Ising model on the lattice of coupled ladders: how to share the energy among clusters

The infinite lattice of coupled ladders has sites (0,0), (3,0), repeated with periods (0,3) and (7,0), with metric R² = x² + y². Each site has a spin σ = ±1, and H = Σ J σᵢσⱼ − Σ h σᵢ, counting each pair once, with couplings labelled by symmetry class.

class | R² | example | pairs per site
1 | 9 | (0,0) to (0,3) | 1
1′ | 9 | (0,0) to (3,0) | 1/2
2 | 16 | (−4,0) to (0,0) | 1/2

Bound the ground-state energy per site, E₀, for (J₁, J₁′, J₂, h) = (−8, 3, 3, 4), (4, 1, −2, 2) and (3, 2, 2, 5).

With spatial averages M = ⟨σ⟩ and C = ⟨σᵢσⱼ⟩, the energy per site is E = J₁C₁ + (1/2)J₁′C₁′ + (1/2)J₂C₂ − hM. If a cluster's energy ε averages to E over its symmetry images, then E₀ ≥ min ε. Equal shares divide each coefficient by the number of such terms in the cluster. Optimized shares, from a linear program, move weight between terms that are congruent under the lattice's symmetries. Consistent marginals also allow differences of congruent products that are not in H, which average to zero too. Every bound is checked exactly on all states. The clusters need not be nested, and a site's letter also stands for its value.

sites | cluster | terms in M, C₁, C₁′, C₂ | states up to symmetry
5 | a (0,−3), b (−4,0), c (0,0), d (3,0), e (0,3) | 5, 2, 1, 1 | 24
8 | a (−7,0), b (−4,0), c (0,0), d (3,0), e (−7,3), f (−4,3), g (0,3), k (3,3) | 8, 4, 4, 2 | 76
9 | a (−4,−3), b (0,−3), c (3,−3), d (−4,0), e (0,0), f (3,0), g (−4,3), k (0,3), l (3,3) | 9, 6, 3, 3 | 288
12 | a (−4,−3), b (0,−3), c (3,−3), d (7,−3), e (−4,0), f (0,0), g (3,0), k (7,0), l (−4,3), m (0,3), o (3,3), p (7,3) | 12, 8, 3, 6 | 1120

The 5-site cluster can be checked by hand. The table below lists its states up to symmetry, with their sums of the terms in M, C₁, C₁′, C₂, and their energies.
For (−8, 3, 3, 4), equal shares for (M, C₁, C₁′, C₂) are (−4/5, −4, 3/2, 3/2), which gives ε₁ ≥ −59/5. Adding (1/5)(a + e) − (2/5)d, which averages to 0, gives ε₁′ ≥ −11.
For (4, 1, −2, 2), equal shares are (−2/5, 2, 1/2, −1), which gives ε₂ ≥ −59/10. Adding (1/10)(a + e) − (1/5)c, which averages to 0, gives ε₂′ ≥ −11/2.
For (3, 2, 2, 5), equal shares are (−1, 3/2, 1, 1), which gives ε₃ ≥ −8. Adding (3/4)(a + e) − (3/2)c, which averages to 0, gives ε₃′ ≥ −5.

abcde | sums of its terms | 10ε₁ | 5ε₁′ | 10ε₂ | 10ε₂′ | 2ε₃ | 2ε₃′
+++++ | 5, 2, 1, 1 | −90 | −45 | 15 | 15 | 0 | 0
++++− | 3, 0, 1, 1 | 6 | 1 | −17 | −19 | −2 | −5
+++−+ | 3, 2, −1, 1 | −104 | −48 | 13 | 13 | 0 | 0
+++−− | 1, 0, −1, 1 | −8 | −2 | −19 | −21 | −2 | −5
++−++ | 3, −2, −1, −1 | 26 | 13 | −47 | −43 | −16 | −10
++−+− | 1, 0, −1, −1 | −38 | −21 | 1 | 3 | −6 | −3
++−−+ | 1, −2, 1, −1 | 72 | 40 | −29 | −25 | −8 | −2
++−−− | −1, 0, 1, −1 | 8 | 6 | 19 | 21 | 2 | 5
+−+++ | 3, 2, 1, −1 | −104 | −52 | 43 | 43 | 0 | 0
+−++− | 1, 0, 1, −1 | −8 | −6 | 11 | 9 | −2 | −5
+−+−+ | 1, 2, −1, −1 | −118 | −55 | 41 | 41 | 0 | 0
+−+−− | −1, 0, −1, −1 | −22 | −9 | 9 | 7 | −2 | −5
+−−++ | 1, −2, −1, 1 | 72 | 36 | −59 | −55 | −8 | −2
+−−+− | −1, 0, −1, 1 | 8 | 2 | −11 | −9 | 2 | 5
+−−−+ | −1, −2, 1, 1 | 118 | 63 | −41 | −37 | 0 | 6
+−−−− | −3, 0, 1, 1 | 54 | 29 | 7 | 9 | 10 | 13
−+++− | 1, −2, 1, 1 | 102 | 47 | −49 | −53 | −4 | −10
−++−− | −1, −2, −1, 1 | 88 | 44 | −51 | −55 | −4 | −10
−+−+− | −1, 2, −1, −1 | −102 | −55 | 49 | 49 | 4 | 4
−+−−− | −3, 2, 1, −1 | −56 | −28 | 67 | 67 | 12 | 12
−−++− | −1, −2, 1, −1 | 88 | 40 | −21 | −25 | −4 | −10
−−+−− | −3, −2, −1, −1 | 74 | 37 | −23 | −27 | −4 | −10
−−−+− | −3, 2, −1, 1 | −56 | −32 | 37 | 37 | 12 | 12
−−−−− | −5, 2, 1, 1 | −10 | −5 | 55 | 55 | 20 | 20

For (−8, 3, 3, 4), take σ = −1 only where x ≡ 0 mod 7 (2-site cell). Its moments (M, C₁, C₁′, C₂) are (0, 1, −1, −1), so E₀ ≤ −11. The table gives a lowest state of each cluster under equal shares, and its lower bounds. Gaps, in brackets, are relative to the ordering energy (a uniformly random configuration’s energy minus this one’s), 11. Consistent marginals gain nothing over optimized shares on these clusters.

sites | lowest state | equal | optimized
5 | +−+−+ | −59/5 (7.3%) | −11
8 | ++−+++−+ | −23/2 (4.5%) | −11
9 | +−++−++−+ | −37/3 (12%) | −11
12 | ++−+++−+++−+ | −23/2 (4.5%) | −11

So E₀ = −11. On 5 sites equal shares pick +−+−+, which, averaged over the cluster's symmetries, gives ⟨d⟩ = −1 but ⟨a⟩ = 1, although these are congruent.

For (4, 1, −2, 2), take σ = −1 only where x + y ≡ 0 mod 2 (4-site cell). Its moments are (0, −1, −1, 1), so E₀ ≤ −11/2. Gaps, in brackets, are relative to the ordering energy, 11/2. Consistent marginals gain nothing over optimized shares on these clusters. An entry “same” repeats the bound to its left.

sites | lowest state | equal | optimized
5 | +−−++ | −59/10 (7.3%) | −11/2
8 | +−−+−++− | −11/2 | same
9 | ++−−−+++− | −103/18 (4.0%) | −11/2
12 | ++−−−−++++−− | −11/2 | same

So E₀ = −11/2. On 5 sites equal shares pick +−−++, which gives ⟨c⟩ = −1 but ⟨a⟩ = 1.

For (3, 2, 2, 5), take σ = −1 only where 2x + 7y ≡ 0, 13 mod 14 (4-site cell). Its moments are (0, −1, −1, −1), so E₀ ≤ −5. Gaps, in brackets, are relative to the ordering energy, 5. Consistent marginals gain nothing over optimized shares on these clusters.

sites | lowest state | equal | optimized
5 | ++−++ | −8 (60%) | −5
8 | +−+−−+−+ | −5 | same
9 | +−+−+−+−+ | −50/9 (11%) | −5
12 | +−+−−+−++−+− | −5 | same

So E₀ = −5.

The linear programs for the two largest clusters took 0.1 s on 9 sites and 0.6 s on 12 sites.